Electrons at fillings 1/6, 2/7 and 3/7 of the lowest Landau level, with softened Coulomb repulsion

Spin-polarized electrons on the infinite plane are confined to the lowest Landau level, with ν particles per flux quantum. Lengths are in magnetic lengths ℓ, and energies in e²/ℓ. The Coulomb law is softened over a length 3. The pair potential is v(r) = 1/√(r² + 9), with transform v̂(k) = 2π exp(−3k)/k. We bound ε, the least interaction energy per particle less the uniform mean field, in this projected model.

Bounds are rounded outwards: lower ones and their terms down, and upper ones (the trial states' energies) up. Gaps and percentages come from the printed numbers.

The guiding centres Rⱼ have a structure factor s = ⟨|Σⱼ exp(ik·Rⱼ)|²⟩/N ≥ 0, averaged over angles and without the mean density's peak. Write x = k² and [f] = ∫s f exp(−x/2) dx. A particle has on average aₘ = 2ν − 2(−1)ᵐ + [Lₘ] ≥ 0 partners of relative angular momentum m, with Laguerre's Lₘ(x). The statistics make aₘ = 0 for even m. With U = v̂/(4π), ε = ε₀ + [U]/2, where ε₀ = −½∫U exp(−x/2) dx = −0.15230, rounded down. Since s ≥ 0, any W ≤ U has [W] ≤ [U]. A certificate is a W whose moment the constraints bound from below. Interval arithmetic proves each inequality for all x > 0.

Those are the pair constraints. For three-fermion operators O, ⟨O†O + OO†⟩ ≥ 0 gives matrix conditions on the same unknowns. T2 is for a pair with odd m and a hole with angular momentum j about it, up to some m + j. Its diagonal is aₘ/4 + [ψ] ≥ 1, where ψ = 2(i!/(i + l)!) xˡ Lᵢ⁽ˡ⁾(x)² exp(−x/2), i = min(m, j) and l = |m − j|. T1 is for three particles, up to some total angular momentum, and starts with 3a₁ + a₃ ≥ 16 − 16/(3ν).

ν = 1/6.
W = 0.03209L₀ + 0.01871L₁ + 0.00986L₂ + 0.005L₃ + 0.00207L₄ + 0.00072L₅ = 0.06845 − 0.06531x + 0.04448x²/2 − 0.02048x³/6 + 0.00567x⁴/24 − 0.00072x⁵/120 ≤ U

x | 0.5 | 1 | 1.4 | 2 | 5.3 | 7 | 13.3
U | 0.08476 | 0.02489 | 0.01214 | 0.00508 | 0.00022 | 0.00007 | 2×10⁻⁶
W | 0.04094 | 0.02220 | 0.01212 | 0.00307 | 0.00018 | −0.00334 | −0.00114

So [W] = 0.03918 − 0.1369ν + 0.01871a₁ + 0.005a₃ + 0.00072a₅, and ε ≥ −0.15230 + 0.00818 = −0.14412.

ν = 2/7.
W = 0.01311L₀ + 0.00592L₁ + 0.00206L₂ + 0.00056L₃ = 0.02165 − 0.01172x + 0.00374x²/2 − 0.00056x³/6 ≤ U

x | 0.5 | 1 | 2.2 | 4 | 8.5 | 15
U | 0.08476 | 0.02489 | 0.00394 | 0.00062 | 0.00003 | 1×10⁻⁶
W | 0.01625 | 0.01171 | 0.00392 | −0.00128 | −0.00018 | −0.04840

So [W] = 0.01738 − 0.0433ν + 0.00592a₁ + 0.00056a₃, and ε ≥ −0.15230 + 0.00250 = −0.14980.

ν = 3/7.
W = 0.00528L₀ + 0.00171L₁ + 0.00033L₂ − 0.00009L₄ = 0.00723 − 0.00201x − 0.00021x²/2 + 0.00036x³/6 − 0.00009x⁴/24 ≤ U

x | 0.5 | 1 | 2 | 3.2 | 8.8 | 15
U | 0.08476 | 0.02489 | 0.00508 | 0.00131 | 0.00002 | 1×10⁻⁶
W | 0.00621 | 0.00517 | 0.00321 | 0.00130 | −0.00019 | −0.03389

So [W] = 0.00762 − 0.01446ν + 0.00171a₁, and ε ≥ −0.15230 + 0.00071 = −0.15159.

Upper bounds come from Hartree–Fock states. Uniform occupation gives νε₀, and each density wave adds its direct energy less its exchange.

State | ν = 1/6 | ν = 2/7 | ν = 3/7
uniform occupation | −0.0253 | −0.0435 | −0.0652
stripes | −0.1215 (period 6.4) | −0.1315 (period 5.4) | −0.1375 (period 5.1)
triangular Wigner crystal | −0.1374 | −0.1415 | −0.1424
triangular crystal of 2-particle bubbles | −0.1186 | −0.1358 | −0.1416

Optimized lower bounds follow, first from the pair constraints up to a given m, and last with one group of them left out.

Constraints | ν = 1/6 | ν = 2/7 | ν = 3/7 | Time
s ≥ 0 alone | −0.1523 | −0.1523 | −0.1523 | –
m ≤ 1 | −0.1498 | −0.1509 | −0.1518 | 0.05 s
m ≤ 3 | −0.1462 | −0.1498 | −0.1517 | 0.04 s
m ≤ 5 | −0.1441 | −0.1497 | −0.1516 | 0.05 s
m ≤ 7 | −0.1433 | −0.1496 | −0.1516 | 0.06 s
m ≤ 11 | −0.1432 | −0.1496 | −0.1516 | 0.08 s
m ≤ 15 | −0.1431 | −0.1496 | −0.1516 | 0.1 s
m ≤ 19 | −0.1431 | −0.1496 | −0.1516 | 0.1 s
pairs and T1 to 15 | −0.1431 | −0.1496 | −0.1513 | 0.2 s
pairs and T2 to 4 | −0.1431 | −0.1496 | −0.1516 | 0.1 s
pairs and T2 to 10 | −0.1431 | −0.1489 | −0.1503 | 0.3 s
pairs and T1 to 15 and T2 to 16 | −0.1430 | −0.1483 | −0.1501 | 1.2 s
m ≤ 19 without the statistics' zeros | −0.1431 | −0.1496 | −0.1517 | –
m ≤ 19 without aₘ ≥ 0 | −0.1517 | −0.1518 | −0.1519 | –

With gaps relative to the best trial state's gain over uniform occupation:
At ν = 1/6, −0.1430 ≤ ε ≤ −0.1374 (5.0%); T1 and T2 close 1.8% of the gap that pairs leave.
At ν = 2/7, −0.1483 ≤ ε ≤ −0.1415 (6.9%); T1 and T2 close 16% of the gap that pairs leave.
At ν = 3/7, −0.1501 ≤ ε ≤ −0.1424 (10%); T1 and T2 close 16% of the gap that pairs leave.

The first amplitudes at the relaxations' optima are uncertified, and 0 means under 0.0005.

m | 1 | 3 | 5 | 7
pseudopotential Vₘ | 0.251 | 0.207 | 0.180 | 0.161
ν = 1/6: aₘ with pair constraints | 0 | 0 | 0 | 0
with T1 and T2 | 0 | 0 | 0 | 0
in the best trial state | 0.002 | 0.05 | 0.29 | 0.81
ν = 2/7: aₘ with pair constraints | 0 | 0 | 2.73 | 3.58
with T1 and T2 | 0 | 0.80 | 1.89 | 0.62
in the best trial state | 0.13 | 0.90 | 1.81 | 1.74
ν = 3/7: aₘ with pair constraints | 0 | 2.89 | 3.65 | 0
with T1 and T2 | 0.31 | 2.78 | 1.97 | 1.02
in the best trial state | 0.74 | 2.21 | 2.08 | 1.27